When do the charges 1 and −3 bind the state (0,0,1)?

An electron in ℝ³ has H = −½Δ − 1/r_A + 3/r_B in atomic units, with A and B fixed R apart. In ξ = (r_A+r_B)/R and η = (r_B−r_A)/R, that state has axial angular momentum m = 1, no node in ξ and no node in η. We enclose the critical distance R* beyond which its energy E is negative.

Bounds are rounded outwards (lower ones down, upper ones up). Gaps and percentages come from the printed bounds, and the last table's shares are rounded down.

Far apart it is A's n = 2 parabolic state with n₁ = 0 and n₂ = 0, and E ≈ −1/8 + 3/R, whose first two terms cancel at R = 24. By scaling, a level once bound stays so as R grows. At zero energy, 2r_Ar_B·H splits into X = −∂(ξ²−1)∂ + 1/(ξ²−1) + 2Rξ and Y = −∂(1−η²)∂ + 1/(1−η²) − 4Rη. The state is bound exactly when X's lowest eigenvalue α and Y's lowest β have α + β < 0.
Put κ² = 4R and x = κ(ξ−1). Expand in Laguerre functions, f = √x e^(−x/2) Σ cₖLₖ⁽¹⁾(x), whose squared norms go as the binomials C(k+1,1). X is the diagonal κ(2k+2) + κ²/2 + ¼, plus D†D with D = x d/dx + ½, minus 0.5κ/(x+2κ). D†D is a sum of squares, Σ ¼C(k+1,1)[k·cₖ₋₁ − (k+2)cₖ₊₁]². The last term is −1/4 plus more squares, since f²x/(x+2κ) is the minimum of (f−d)² + xd²/(2κ) over a second series d with coefficients dₖ. On series Σ (2l+1)uₗPₗ⁽¹⁾(η) of associated Legendre functions, Y has the form Σ C(l+1,2)[(2l+1)(l²+l−4R)uₗ² + 4R(l+2)(uₗ−uₗ₊₁)²]. Dropping squares lowers every eigenvalue, setting coefficients to zero raises it, and the negative pivots of Gaussian elimination count a form's negative eigenvalues. Forms are shown rounded, but their pivots come from the exact ones.

Take κ = 9.5, so R = 22.5625, and drop the squares that reach k ≥ 3 or l ≥ 9. X − 64 leaves a tail ≥ 57.1 and
0.125c₀² + 38.25c₁² + 114.4c₂² + 0.25(2c₁)² + 0.5(c₀ − 3c₂)² + 0.25(c₀ − d₀)² + 0.5(c₁ − d₁)² + 0.75(c₂ − d₂)² + 0.02632(d₀ − d₁)² + 0.07895(d₁ − d₂)²,
with the pivots 0.276 (d₀), 0.649 (c₀), 0.602 (d₁), 39.3 (c₁), 0.818 (d₂), 115 (c₂), so α ≥ 64. Y + 64 leaves a tail ≥ 63.7 and this matrix:
l | diagonal | to l+1 | pivot
1 | 198 | −270.8 | 198
2 | 1050 | −1083 | 680
3 | 3192 | −2708 | 1467
4 | 7560 | −5415 | 2562
5 | 15510 | −9476 | 4063
6 | 28938 | −15162 | 6837
7 | 50400 | −22743 | 16776
8 | 50742 | – | 19910
With no negative pivot, β ≥ −64, so R* ≥ 22.5625.

Take κ = 9.8, so R = 24.01, and zero the coefficients with k ≥ 3 or l ≥ 9. X − 68.5 leaves the form
−0.88c₀² + 37.44c₁² + 115.0c₂² + 0.25(2c₁)² + 0.5(c₀ − 3c₂)² + 0.75(2c₁)² + (3c₂)² + 0.25(c₀ − d₀)² + 0.5(c₁ − d₁)² + 0.75(c₂ − d₂)² + 0.02551(d₀ − d₁)² + 0.07653(d₁ − d₂)² + 0.1531d₂²,
with the pivots 0.276 (d₀), −0.357 (c₀), 0.601 (d₁), 41.5 (c₁), 0.970 (d₂), 135 (c₂), so α < 68.5. Y + 68.5 leaves this matrix:
l | diagonal | to l+1 | pivot
1 | 211.5 | −288.1 | 212
2 | 1118 | −1152 | 725
3 | 3381 | −2881 | 1549
4 | 7965 | −5762 | 2606
5 | 16253 | −10084 | 3510
6 | 30167 | −16135 | 1193
7 | 52290 | −24202 | −165861
8 | 85986 | – | 89518
With one negative pivot, β < −68.5, so R* < 24.01.

With R tuned, longer cuts close in on R*:
Laguerre terms | Legendre terms | R* ≥ | R* < | gap/R* | time
2 | 2 | 8.47 | none | – | 20 ms
2 | 4 | 15.2 | 30.2 | 64% | 20 ms
2 | 6 | 21.4 | 23.8 | 10% | 20 ms
3 | 8 | 23.284 | 23.333 | 0.21% | 20 ms
3 | 10 | 23.3227 | 23.3245 | 0.0077% | 20 ms
4 | 12 | 23.3230 | 23.3244 | 0.0060% | 20 ms
6 | 12 | 23.3242887 | 23.3242961 | 3.2×10⁻⁵% | 40 ms
The estimate 24 was 2.9% too large.

Past 23.3, separation at E < 0 encloses the energy:
R | E | share of −1/8, at least | large-R series
26 | [−0.0121, −0.0120] | 9.6% | −0.00962
30 | [−0.0265, −0.0264] | 21% | −0.0250
37 | [−0.0447, −0.0446] | 35% | −0.0439
47 | [−0.0615, −0.0614] | 49% | −0.0612
70 | [−0.0823, −0.0822] | 65% | −0.0821
120 | [−0.101, −0.100] | 80% | −0.100